A moment hierarchy for spins 1 on a polyhedron of 12 triangles and 12 quadrilaterals

All 20 sites have spin s = 1. H = Σ J Sᵢ·Sⱼ over 42 bonds:
J = 1 on the path 1–2–…–20, 1–5, 1–6, 2–4, 3–6, 3–7, 4–9, 4–14, 5–14, 6–16, 7–9, 7–18, 7–19, 8–11, 8–12, 9–13, 10–13, 12–14, 12–19, 14–16, 15–19, 15–20, 16–18, 17–20
It has 3.5×10⁹ states and 6 site symmetries. Enclose its ground-state energy E₀.

Bounds are rounded outwards (lower ones down, upper ones up). Gaps and percentages come from the printed bounds.

Luttinger–Tisza. As a matrix, J + diag(μ) ⪰ 0 for μ = 2 on {1,2,3,5,8,10,11,13,15,17,18,20} and 3 on {4,6,7,9,12,14,16,19}. Then H + ½Σ μSᵢ² is a sum of squares, and E₀ ≥ −½Σ μ s(s+1) = −½(12×2×2 + 8×3×2) ≥ −48.000. With s² instead, unentangled states have ⟨H⟩ ≥ −24.000.

Or split H into solvable pieces and their symmetry images, and add up the minima. S(A) sums the spins on the sites A:
  0.5 S₁·S(2,5,6) ≥ −0.5×1×(3 + 1) = −2 [6 images]
  0.25 S(1,5,6)² ≥ 0; likewise S(2,3,4)², S(8,11,12)², S(9,10,13)², S(15,19,20)² and S(16,17,18)²
  0.5 S(3,6,7)² ≥ 0; likewise S(4,5,14)², S(7,8,9)², S(7,18,19)², S(12,13,14)² and S(14,15,16)²
  0.5 S₄·S(3,9) ≥ −0.5×1×(2 + 1) = −1.5; likewise S₆·S(5,16), S₉·S(4,13), S₁₂·S(8,19), S₁₆·S(6,18) and S₁₉·S(12,15)
Pairs in several pieces get their full J: 2×0.5 = 1 on 1–2, 1–5, 1–6, 3–4, 4–9 (and pairs equivalent by symmetry). Subtract the squares' s(s+1) terms, 13.5×2 = 27. So E₀ ≥ −6×2 − 6×1.5 − 27 = −48.

Singlets on 1–6, 2–4, 3–7, 5–14, 8–12, 9–13, 10–11, 15–20, 16–17, 18–19 give E₀ ≤ −10×2 = −20.

Matrix-product states of spin 0 keeping 10, 30, 100 and 300 multiplets (17 s) certify E₀ ≤ −31.236, −31.858, −32.126 and −32.182. From below, minimize ⟨H⟩ over moments that obey ⟨O†O⟩ ≥ 0 for O in a growing span of operators, and two commutator conditions that any ground state meets. Quadratics are Sᵢ·Sⱼ, Sᵢ×Sⱼ and the symmetric traceless tensors SᵢᵃSⱼᵇ (also with i = j). Gaps are relative to the best trial energy, −32.182:
  the identity and the 20 spins, which is Luttinger–Tisza with the best μ (37 moments, <0.1 s): E₀ ≥ −48.000, gap 49%
  + quadratics on the 42 bonds (599 moments, 0.2 s): E₀ ≥ −35.265, gap 9.6%
  + ⟨[H, Sᵢ·Sⱼ×Sₖ]⟩ = 0 on connected sites, where it needs no new moments (599 moments, 0.2 s): no gain at this precision
  + ⟨[O†, [H, O]]⟩ ≥ 0 on bonds (619 moments, 0.5 s): no gain at this precision
So −1.7633 ≤ E₀/20 ≤ −1.6091. Entanglement gains at least −24 + 32.182 = 8.182, and the enclosure's width, 3.083, is 38% of that.

The quadratics gain 12.735 in reaching −35.265. That bound falls to −36.603 (11% of the gain lost) without Sᵢ·Sⱼ, falls to −44.482 (72% of the gain lost) without Sᵢ×Sⱼ and barely changes without the tensors.

Uncertified mean ⟨Sᵢ·Sⱼ⟩ in the last relaxation (trial state in brackets), for 54 of the 190 pairs:
  distance 1: −1.532 (−1.559) on 3 pairs like 1–2, −0.895 (−0.729) on 6 pairs like 1–5, −0.642 (−0.629) on 6 pairs like 1–6, −0.751 (−0.629) on 6 pairs like 3–4, −0.848 (−0.832) on 6 pairs like 3–6, −0.805 (−0.749) on 6 pairs like 3–7, −1.212 (−1.182) on 3 pairs like 4–9
  distance 2: 0.568 (0.527) on 6 pairs like 1–3
  distance 3: 0.370 (0.308) on 6 pairs like 1–8
  distance 4: 0.141 (0.096) on 6 pairs like 1–10
The pieces' gap of 49% arises as the trial state's unrounded correlations give 0.5 S₁·S(2,5,6) ≈ −1.46 against −2, 0.25 S(1,5,6)² ≈ 0.51 against 0, 0.5 S(3,6,7)² ≈ 0.99 against 0 and 0.5 S₄·S(3,9) ≈ −0.91 against −1.5.

With ⟨H⟩ at most the trial energy, quadratics and commutators certify that in any ground state ⟨Sᵢ·Sⱼ⟩, averaged over the 6 pairs like 3–4, is in [−1.659, 0.624], which leaves its sign open. Likewise S(S+1) ≤ 40.5, so the total spin is at most 5.